Stability against breakup of charges (−2, +2, +1, −1, −1) of masses (3, 1.5, 1.5, 1.5, 1)

Five point charges move in continuous three-dimensional space, with H = Σ pᵢ²/2mᵢ + Σᵢ<ⱼ qᵢqⱼ/rᵢⱼ and ħ = 1. Particles 1 to 5 have charges −2, +2, +1, −1, −1 and masses 3, 1.5, 1.5, 1.5, 1. E is the bottom of the spectrum, at zero total momentum. Labels such as 12 name groups of particles. Is there a bound state, and by how much?

All bounds are rounded outwards (lower ones down, upper ones up). Percentages come from the printed numbers and, except the first trial function's, are rounded down.

By the HVZ theorem the continuum starts at the lowest breakup into two fragments. A trial energy proves binding only against lower bounds on those. A fragment with no attraction counts as 0, and a pair with attraction −g/r and ν = 1/mᵢ + 1/mⱼ has −g²/(2ν). Triples are bounded below by a verified local energy (Barta) or by their pairs, and quadruples by a splitting into triples. Upper bounds come from Gaussians or from their own breakups. Rounded outwards:
12: g = 4, ν = 1, energy −8
13: g = 2, ν = 1, energy −2
24: g = 2, ν = 4/3, energy −1.5
25: g = 2, ν = 5/3, energy −1.2
34: g = 1, ν = 4/3, energy −0.375
35: g = 1, ν = 5/3, energy −0.3
123: [−8.012560, −8.000000], not shown to be below its pair 12
124: [−8.013920, −8.000000], not shown to be below its pair 12
125: [−8.012160, −8.000000], not shown to be below its pair 12
134: [−2.005680, −2.000000], not shown to be below its pair 13
135: [−2.003420, −2.000000], not shown to be below its pair 13
234: [−1.502740, −1.500000], not shown to be below its pair 24
235: [−1.201400, −1.200000], not shown to be below its pair 25
245: [−1.995080, −1.990716], at least 32% below its pair 24
345: [−0.376175, −0.375000], not shown to be below its pair 34
1234: [−8.424462, −8.375000]
1235: [−8.354462, −8.300000]
1245: [−8.012001, −8.000000]
1345: [−2.004371, −2.000000]
2345: [−2.050666, −1.990716]

The breakups are:
fragments | their charges | energy
345 + 12 | −1, 0 | [−8.376175, −8.375000]
125 + 34 | −1, 0 | [−8.387160, −8.375000]
1234 + 5 | 0, −1 | [−8.424462, −8.375000]
124 + 35 | −1, 0 | [−8.313920, −8.300000]
1235 + 4 | 0, −1 | [−8.354462, −8.300000]
123 + 45 | +1, −2 | [−8.012560, −8.000000]
1245 + 3 | −2, +1 | [−8.012001, −8.000000]
245 + 13 | 0, −1 | [−3.995080, −3.990716]
135 + 24 | −2, +1 | [−3.503420, −3.500000]
134 + 25 | −2, +1 | [−3.205680, −3.200000]
1345 + 2 | −3, +2 | [−2.004371, −2.000000]
2345 + 1 | +1, −2 | [−2.050666, −1.990716]
234 + 15 | +2, −3 | [−1.502740, −1.500000]
235 + 14 | +2, −3 | [−1.201400, −1.200000]
145 + 23 | −4, +3 | 0
The threshold is in [−8.424462, −8.375000].

A first trial function is exp(−Σ aᵢⱼrᵢⱼ²), with a₁₂ = 4.5, a₁₃ = 0.0076, a₂₄ = 0.0043, a₂₅ = 0.0027, a₃₄ = 0.16, a₃₅ = 6.9×10⁻⁴ and the rest zero. Its kinetic energy is (3/2)Σaν ≈ (3/2)(4.5 × 1 + 0.0076 × 1 + 0.0043 × 4/3 + 0.0027 × 5/3 + 0.16 × 4/3 + 6.9×10⁻⁴ × 5/3) ≈ 7.10. Each ⟨1/r⟩ is √(8/(πΩ)), where Ω is the pair's resistance in a network of conductances aᵢⱼ: Ω₁₂ = 0.2221, Ω₁₃ = 81.09, Ω₁₄ = 82.99, Ω₁₅ = 298.5, Ω₂₃ = 81.14, Ω₂₄ = 83.04, Ω₂₅ = 298.3, Ω₃₄ = 6.142, Ω₃₅ = 346.5, Ω₄₅ = 349.2. The potential energy is −4 × 3.386 − 2 × 0.1772 + 2 × 0.1752 + 2 × 0.09236 + 2 × 0.1772 − 2 × 0.1751 − 2 × 0.09239 − 0.6439 − 0.08573 + 0.08540 ≈ −14.19. The total, about −7.09, is 16% short of −8.424462.

Sums of such Gaussians, with every aᵢⱼ locally optimized as a random search adds terms, under a growing cap on their widths, give in ball arithmetic the upper bounds U. Margins are relative, and rounded down.
Gaussians | U | margin below −8.424462 | below −8.375000 (no proof) | seconds
1 | −7.1059 | −15.7% | −15.2% | 0.08
4 | −8.3047 | −1.43% | −0.840% | 0.4
12 | −8.3704 | −0.642% | −0.0550% | 1.0
35 | −8.374573 | −0.593% | −0.00510% | 2.2
100 | −8.374762 | −0.590% | −0.00285% | 5.9
300 | −8.374937 | −0.588% | −7.53×10⁻⁴% | 29

The best U stays 6.3×10⁻⁵ above the fragments' upper bound, with ⟨r₄₅⟩ = 220 in the last trial state. So no binding is found, though these bounds don't exclude it. A separate splitting of H into triples gives E ≥ −8.511, so the binding energy is at most 0.136.